The quadrupole polarizability of a Coulomb tail with a modified core, in three dimensions

One particle moves in the 3D continuum with H = −½∇² + V and V = 3/r − 5/(r + 1/4). The positive function ψ = (1 + 4r) exp(−r) solves Hψ = Eψ with E = −1/2, and so is the ground state. For W = r² P₂(cos θ), bound α = 2⟨Wψ|(H − E)⁻¹|Wψ⟩/⟨ψ|ψ⟩ from both sides, using only averages in ψ. Bounds are rounded outwards. Widths are taken from the printed bounds; other table entries, intermediate steps and diagnostics use unrounded values.

As an exception, percentages come from the printed numbers.

The density ψ² has ⟨r²⟩ = 423/61, ⟨r³⟩ = 2895/122, ⟨r⁴⟩ = 11385/122, ⟨r⁵⟩ = 101115/244 and ⟨r⁶⟩ = 125055/61. With u = rψ′/ψ, ⟨u²r²⟩ = 6705/122, ⟨u²r³⟩ = 63315/244 and ⟨u²r⁴⟩ = 82215/61, and by parts ⟨2urᵏ⟩ = −(k + 3)⟨rᵏ⟩. The angular factor Y = P₂(cos θ) has mean square 1/5, and −r²∇²Y = 6Y.

For a trial response Fψ, the energy above E is ½⟨|∇F|²⟩, so Hylleraas's principle reads α ≥ ⟨4FW − |∇F|²⟩. With F = f(r)Y this is (1/5)⟨4fr² − f′² − 6f²/r²⟩. The best multiple of r² gives Kirkwood's α ≥ (1/5)×(11385/61)²/(4230/61) = 576081/5734 ≈ 100.4. Adding r³ gives the matrix [4230/61, 17370/61; 17370/61, 170775/122] and source v = (11385/61, 101115/122), so f = 92793r²/58738 + 7951r³/29369 and α ≥ (1/5)×519.231 ≈ 103.84.

From above, take any flow J that carries the induced charge, −∇·(ψ²J) = 2ψ²W. Then ⟨4FW − |∇F|²⟩ = ⟨|J|² − |J − ∇F|²⟩, so α ≤ ⟨|J|²⟩ (Thomson's principle), with no need for a gap. For J = aY r̂ + br∇Y, any a(r) fixes 6b = 2r³ + ra′ + (2 + 2u)a, and α ≤ (1/5)⟨a² + 6b²⟩. A purely angular flow gives α ≤ (2/15)⟨r⁶⟩ = 16674/61 ≈ 273.4. For a = cr, the bound is (1/30)[500220/61 − 2×(45540/61)c + Bc²], with B = 4×(6705/122) − 15×(423/61) = 7065/61. At c = 1012/157 it is α ≤ 1081602/9577 ≈ 113.0. Two terms have B = [7065/61, 28575/61; 28575/61, 135315/61] and the source 4v, so a = 94697r/34437 + 31469r²/34437 and α ≤ 72773321/700219 ≈ 103.93.

With n terms on each side (powers 2, 3, 4, 5, … in f, and one lower in a):
n | ms | α ≥ | α ≤ | width/α
1 | 0.7 | 100 | 113 | 13%
2 | 2 | 103.846 | 103.930 | 0.081%
3 | 4 | 103.884 | 103.912 | 0.027%
4 | 9 | 103.895 | 103.906 | 0.011%
6 | 16 | 103.9010 | 103.9031 | 0.0020%
8 | 33 | 103.90198 | 103.90252 | 0.00052%
12 | 68 | 103.902263 | 103.902328 | 6.3×10⁻⁵%

Before rounding, the width is exactly ⟨|J − ∇F|²⟩. The flow accounts for 70% of it at n = 1 and 33% at n = 2. Kirkwood's value, 576081/5734, is 3.3% too low. Read backwards with the last row, Unsöld's α ≤ 2⟨W²⟩/Δ limits the gap Δ from E to this channel's spectrum to at most 0.3593. The continuum is 1/2 above E, so the channel holds a bound state.